Band bottom of a hexagonal array of dots and antidots with plane group p6mm

A particle in the infinite continuum has H = −∇²/(4π²) + V. The cell is spanned by two unit vectors 120° apart. With centres in fractional coordinates, V = −8 in discs of radius 0.12 centred at (1/3, 2/3) and (2/3, 1/3); V = 8 in a disc of radius 0.24 centred at (0, 0); and V = 0 elsewhere. Bound its least energy E₀.

Bounds are rounded outwards (lower ones down, upper ones up), and each term in a sum's upper bound is rounded up. Percentage widths come from the printed numbers.

The discs fill f = 2×π×0.12²/(√3/2) ≈ 0.10447 and π×0.24²/(√3/2) ≈ 0.20895 of the cell. So ⟨V⟩ ≈ 0.8358, its variance is σ² ≈ 19.36, and −8 ≤ E₀ ≤ 0.84. Wave vectors are listed in the reciprocal basis, so exp(2πi G·r) is periodic for integers G = (h, j), and |G|² = (4/3)[h² + hj + j²]. The ground state is periodic, and every wave but the constant has kinetic energy t = |G|² ≥ 4/3. Temple's bound fails, since 4/3 − 8 doesn't exceed ⟨V⟩. Capping all those t at 4/3 lowers H to 4/3 + V minus 4/3 times the projector on the constant. So E is a lower bound if 4/3 + V − E is positive, with harmonic mean at least 4/3. At E = −6.83 that mean is 1/(0.10447/(4/3 − 1.17) + 0.20895/(4/3 + 14.83) + 0.68658/(4/3 + 6.83)) ≈ 1.358.

The Fourier coefficients are V(G) = Σ V f F S, where F = 2J₁(x)/x at x = 2π|G| × radius, and S is the mean of exp(−2πi G·r) over the centres. Let w sum |V(G)|² over a set of equivalent G, so that by Parseval the w total σ². Off the constant, H ≥ t − 8, so by the Schur complement any E below −20/3 with Σ w/(t − 8 − E) ≤ ⟨V⟩ − E is a lower bound. Try E = −8.24, with F and w calculated from unrounded values:

G | count | t | x | F | S | w | w/(t + 0.24) ≤
(1, 0) | 6 | 4/3 | 0.87, 1.74 | 0.908, 0.666 | −0.5, 1 | 13.3703 | 8.499
(1, 1) | 6 | 4 | 1.51, 3.02 | 0.741, 0.221 | 1, 1 | 0.3764 | 0.089
(2, 0) | 6 | 16/3 | 1.74, 3.48 | 0.666, 0.083 | −0.5, 1 | 1.0445 | 0.188
(2, 1) | 12 | 28/3 | 2.30, 4.61 | 0.468, −0.112 | −0.5, 1 | 0.000824 | 0.001
(3, 0) | 6 | 12 | 2.61, 5.22 | 0.358, −0.132 | 1, 1 | 1.6191 | 0.133
(2, 2) | 6 | 16 | 3.02, 6.03 | 0.221, −0.090 | 1, 1 | 0.6711 | 0.042
(3, 1) | 12 | 52/3 | 3.14, 6.28 | 0.182, −0.068 | −0.5, 1 | 0.0171 | 0.001
(4, 0) | 6 | 64/3 | 3.48, 6.96 | 0.083, −0.004 | −0.5, 1 | 0.00451 | 0.001

The remaining 2.26, or 12% of σ², has t ≥ 76/3 and adds at most 0.089. The total, 9.043, is under ⟨V⟩ − E ≥ 9.075, so E₀ ≥ −8.24, which is worse than −6.83, and even than min V.

Now keep all waves below t = Λ, and write [g] for a function's matrix in them. Schur's bound subtracts ([V²] − [V]²)/(Λ − 8 − E) from [V]. Capping the kinetic energy at Λ replaces [V] by [1/(Λ + V − E)]⁻¹ − Λ + E, since a positive g is at least [1/g]⁻¹. Either way, E is a lower bound if t plus that matrix has no eigenvalue below E.

waves | Λ | Ritz (upper) | Schur | capped | width/(⟨V⟩ − E₀) | time
1 | 4/3 | 0.84 | −8.70 | −6.83 | 170% | 6 ms
7 | 4 | −1.73 | −7.01 | −5.26 | 78% | 7 ms
19 | 28/3 | −2.94 | −5.08 | −4.15 | 27% | 7 ms
73 | 28 | −3.64 | −3.79 | −3.77 | 2.9% | 17 ms
199 | 76 | −3.676 | −3.705 | −3.703 | 0.60% | 84 ms
595 | 676/3 | −3.6828 | −3.6884 | −3.6883 | 0.12% | 0.97 s

So −3.6883 ≤ E₀ ≤ −3.6828. From 73 waves on, the width falls about as Λ^−1.5. The Ritz state has kinetic energy 2.4, and 76% and 0.017% of its weight in the two sets of discs, which fill 10% and 21%.

Second-order perturbation theory has Σw/t ≈ 10.0277 + 0.0941 + 0.1958 + 0.0001 + 0.1349 + 0.0419 + 0.0010 + 0.0002, plus at most 0.090. Its energy, in [−9.75, −9.65], is provably too low.

At other strengths:

V scaled by | ⟨V⟩ | capped, one wave | E₀ from 199 waves
−1 | −0.84 | −6.99 | [−6.361, −6.354]
0.25 | 0.21 | −0.93 | [−0.240, −0.237]
1 | 0.84 | −6.83 | [−3.703, −3.676]
4 | 3.34 | −30.82 | [−25.55, −25.36]